Weighted clusters for the spin-1/2 Heisenberg model in a field on the triangle-decorated fluorite net, J = (1, 1, 1), h = 1.5

Spins 1/2 sit on the infinite fluorite net with an extra site joined to both ends of every bond. Its 3D cell has eleven sites (A, B1, B2, C1 to C8), and B1(1,0,0) is B1 shifted by (1,0,0) cells. Each cell's 24 bonds form three symmetry classes:
class 1, J₁ = 1: A–B1, A–B1(1,0,0), A–B1(0,1,0), A–B1(0,0,−1), A–B2, A–B2(−1,0,0), A–B2(0,−1,0), A–B2(0,0,1) (original bonds, making a connected net)
class 2, J₂ = 1: A–C1, A–C2, A–C3(0,0,−1), A–C4, A–C5, A–C6, A–C7, A–C8 (making eight-arm stars)
class 3, J₃ = 1: B1–C2(−1,0,0), B1–C3, B1–C5(0,−1,0), B1–C8, B2–C1(1,0,0), B2–C4(0,1,0), B2–C6, B2–C7(0,0,−1) (making four-arm stars)
H = Σ J Sᵢ·Sⱼ − h Σ Sᶻᵢ counts each bond once, with h = 1.5 and ħ = 1. Bound the ground-state energy per site, e.

Bounds are rounded outwards (lower ones down, upper ones up), and the levels in the term-by-term sum down. Gaps and percentages come from the printed numbers.

Let c₁, c₂, c₃ be the means of ⟨S·S⟩ over each class and m(A), m(B), m(C) those of ⟨Sᶻ⟩ over each letter's sites. Then e = (8/11)c₁ + (8/11)c₂ + (8/11)c₃ − (3/22)m(A) − (3/11)m(B) − (12/11)m(C). Let each bond take the field 0.09375 |J| from an A site, 0.1875 |J| from a B site and 0.75 |J| from a C site. One bond splits by its total Sᶻ, with levels −0.25 ± √(0.5² + 0.046875²), 0.109375, 0.390625 in class 1; −0.25 ± √(0.5² + 0.328125²), −0.171875, 0.671875 in class 2; −0.25 ± √(0.5² + 0.28125²), −0.21875, 0.71875 in class 3. Term by term, e ≥ −(8/11) × 0.7522 − (8/11) × 0.8481 − (8/11) × 0.8237 > −1.7630.

Any state bounds e from above. These repeat a unit along the given cell vectors, perhaps with commuting or disjoint gates on top, so that interval arithmetic can evaluate them on the infinite lattice.
optimized unit | repeated by | e ≤
eleven unentangled spins | (1,0,0) (0,1,0) (0,0,1) | −0.7954
eleven spins with 24 commuting gates exp(−iθSᶻSᶻ), one a bond, in local axes | (1,0,0) (0,1,0) (0,0,1) | −0.8403
one 11-site cluster | (1,0,0) (0,1,0) (0,0,1) | −0.8197
one 11-site cluster joined by two 4-site gates | (1,0,0) (0,1,0) (0,0,1) | −0.8290

For Anderson's cluster bound, spread one cell's total couplings, 8 for c₁, 8 for c₂, 8 for c₃, −1.5 for m(A), −3 for m(B) and −12 for m(C), over the matching terms in a cluster, to make an operator W. Averaged over its symmetry copies, ⟨W⟩ = 11e in the ground state, so e ≥ λ/11 for its lowest eigenvalue λ. The weights can be tuned, and other terms added with weights that cancel over equivalent places, since neither changes that average. These are six of 49 clusters tried with tuned weights, each the best trade-off of bound and simplicity in its size range, except IV, picked as a weaker contrast:
I, a class-2 bond with three of its 15 neighbours: A, C1, B2(−1,0,0), C8, B1
II, a class-2 bond with five of its 15 neighbours: A, C1, B2(−1,0,0), C8, B1, C6, B2
III, a class-2 bond with seven of its 15 neighbours: A, C1, B2(−1,0,0), C8, B1, C6, B2, C2, B1(1,0,0)
IV, B1 with its eight neighbours: B1, A, A(−1,0,0), A(0,−1,0), A(0,0,1), C3, C8, C2(−1,0,0), C5(0,−1,0)
V, A with eleven of its 16 neighbours: A, B1, C8, B1(1,0,0), B1(0,1,0), B1(0,0,−1), C2, C5, C3(0,0,−1), B2(−1,0,0), B2(0,−1,0), B2(0,0,1)
VI, A with 13 of its 16 neighbours: A, B1, C8, B2, B2(−1,0,0), B2(0,−1,0), B2(0,0,1), C1, C4, C7, C6, B1(1,0,0), B1(0,1,0), B1(0,0,−1)

The table has certified lower bounds on e, with the number of free weights in brackets. The gap is from a row's best bound to the best trial state's energy, relative to that energy's magnitude, 0.8403.
cluster | sites | bonds by class | equal weights | tuned weights | added pair terms | added three-site terms | gap | seconds
I | 5 | 2+2+2 | −0.9590 | none free | none free | none free | 14% | <0.1
II | 7 | 3+3+3 | −0.9096 | −0.9096 (10) | −0.9096 (28) | −0.9096 (78) | 8.2% | 0.3
III | 9 | 4+4+4 | −0.8847 | none free | none free | none free | 5.3% | 0.2
IV | 9 | 4+4+4 | −0.9689 | none free | none free | none free | 15% | 0.2
V | 12 | 7+4+4 | −0.9859 | −0.8647 (7) | −0.8643 (29) | −0.8643 (149) | 2.9% | 3
VI | 14 | 8+5+5 | −0.9515 | −0.8553 (12) | −0.8548 (56) | not run | 1.7% | 17
On VI, tuned weights close 87% of the gap from −0.9515 and added pair terms 0.45%. The 7 sites of II beat the 9 of IV by 0.0593.

Number the sites of VI from 1 to 14. Each row's terms share its weight evenly.
for | terms | equal weight | mean in a ground state of that W | tuned weight
c₁ | 1–2 | 1 | 0.092 | 1.14
c₁ | 1–4 | 1 | 0.092 | 1.14
c₁ | 1–5, 1–6, 1–7 | 3 | 0.092 | 3.42
c₁ | 1–12, 1–13, 1–14 | 3 | −0.366 | 2.3
c₂ | 1–3 | 1.6 | −0.198 | 1.6
c₂ | 1–8, 1–9, 1–10 | 4.8 | −0.198 | 4.81
c₂ | 1–11 | 1.6 | −0.198 | 1.59
c₃ | 2–3 | 1.6 | −0.496 | 1.59
c₃ | 4–11 | 1.6 | −0.496 | 1.59
c₃ | 5–8, 6–9, 7–10 | 4.8 | −0.496 | 4.82
m(A) | 1 | −1.5 | −0.251 | −1.5
m(B) | 2 | −0.375 | −0.418 | −0.6
m(B) | 4 | −0.375 | −0.418 | −0.6
m(B) | 5, 6, 7 | −1.125 | −0.418 | −1.82
m(B) | 12, 13, 14 | −1.125 | 0.424 | 0.02
m(C) | 3 | −2.4 | 0.413 | −2.38
m(C) | 8, 9, 10 | −7.2 | 0.413 | −7.25
m(C) | 11 | −2.4 | 0.413 | −2.37
Equal weights let c₁ be −0.366 on 1–12 but 0.092 on the equivalent 1–5. Tuning gives these two terms the weights 0.77 and 1.1, and both means become −0.276 in a mixture of the tuned W's lowest states. For total Sᶻ = −2, −1, 0, 1, 2, W's lowest levels are −8.1328, −9.4080, −9.4080, −9.4035, −9.3980, and no other sector goes below the least of them. With these rounded weights, interval Cholesky factorization proves W ≥ −9.4081, so e ≥ −0.8553.

That optimum still tells apart operators that the lattice makes equivalent. Added terms equalize the set below, the best of up to four tried, using three of the 44 further free weights.
added terms | mean beforehand | weight
Sᶻ₁Sᶻ₂ | −0.201 | 0.307
Sᶻ₁Sᶻ₄ | −0.201 | 0.314
Sᶻ₁Sᶻ₅, Sᶻ₁Sᶻ₆, Sᶻ₁Sᶻ₇ | −0.201 | 0.941
Sᶻ₁Sᶻ₁₂, Sᶻ₁Sᶻ₁₃, Sᶻ₁Sᶻ₁₄ | −0.204 | −1.562
The 18 earlier weights are now 1.073, 1.073, 3.217, 2.637, 1.6, 4.8, 1.6, 1.6, 1.601, 4.799, −1.5, −0.648, −0.647, −1.94, 0.235, −2.402, −7.197, −2.401. With this rounding, W ≥ −9.4034, so e ≥ −0.8549, a gain of 0.0004. The table's −0.8548 comes from a separate certificate, with all 56 free weights tuned to seven decimals.

The best lower bound is the table's entry for VI with added pair terms, whose certificate isn't printed. So −0.8548 ≤ e ≤ −0.8403, which is 0.0449 to 0.0594 below the unentangled state's −0.7954.
uncertified mean | optimum of cluster VI | best trial state | difference × coefficient in e
c₁ | −0.2783 | −0.2752 | 0.0023
c₂ | −0.3025 | −0.2816 | 0.0152
c₃ | 0.2497 | 0.2445 | −0.0038
m(A) | −0.4239 | −0.4435 | 0.0027
m(B) | 0.4955 | 0.4854 | 0.0028
m(C) | 0.4919 | 0.4962 | −0.0047
The last column adds up to 0.0145, which is cluster VI's gap.

Retuning cluster V, without added terms, at other values of h gives these bounds, beside some of its uncertified means:
h | e ≥ | m(A) | m(B) | m(C)
0 | −0.5455 | −0.001 | −0.0004 | 0.001
0.5 | −0.6253 | 0.14 | −0.26 | 0.32
1 | −0.7338 | 0.15 | −0.33 | 0.39
2 | −1.0683 | −0.42 | 0.49 | 0.49
2.5 | −1.2726 | −0.41 | 0.49 | 0.49
3.5 | −1.6826 | −0.41 | 0.49 | 0.49
Used as a trial state at another h, the original ground state has energy e + (−(1/11)m(A) − (2/11)m(B) − (8/11)m(C))(h − 1.5), which can't be below that row's bound. Since e ≤ −0.8403, h = 3.5 gives (1/11)m(A) + (2/11)m(B) + (8/11)m(C) ≤ (−1.6826 + 0.8403)/(−2) ≤ 0.422 and h = 0.5 gives (1/11)m(A) + (2/11)m(B) + (8/11)m(C) ≥ (−0.6253 + 0.8403)/1 ≥ 0.215.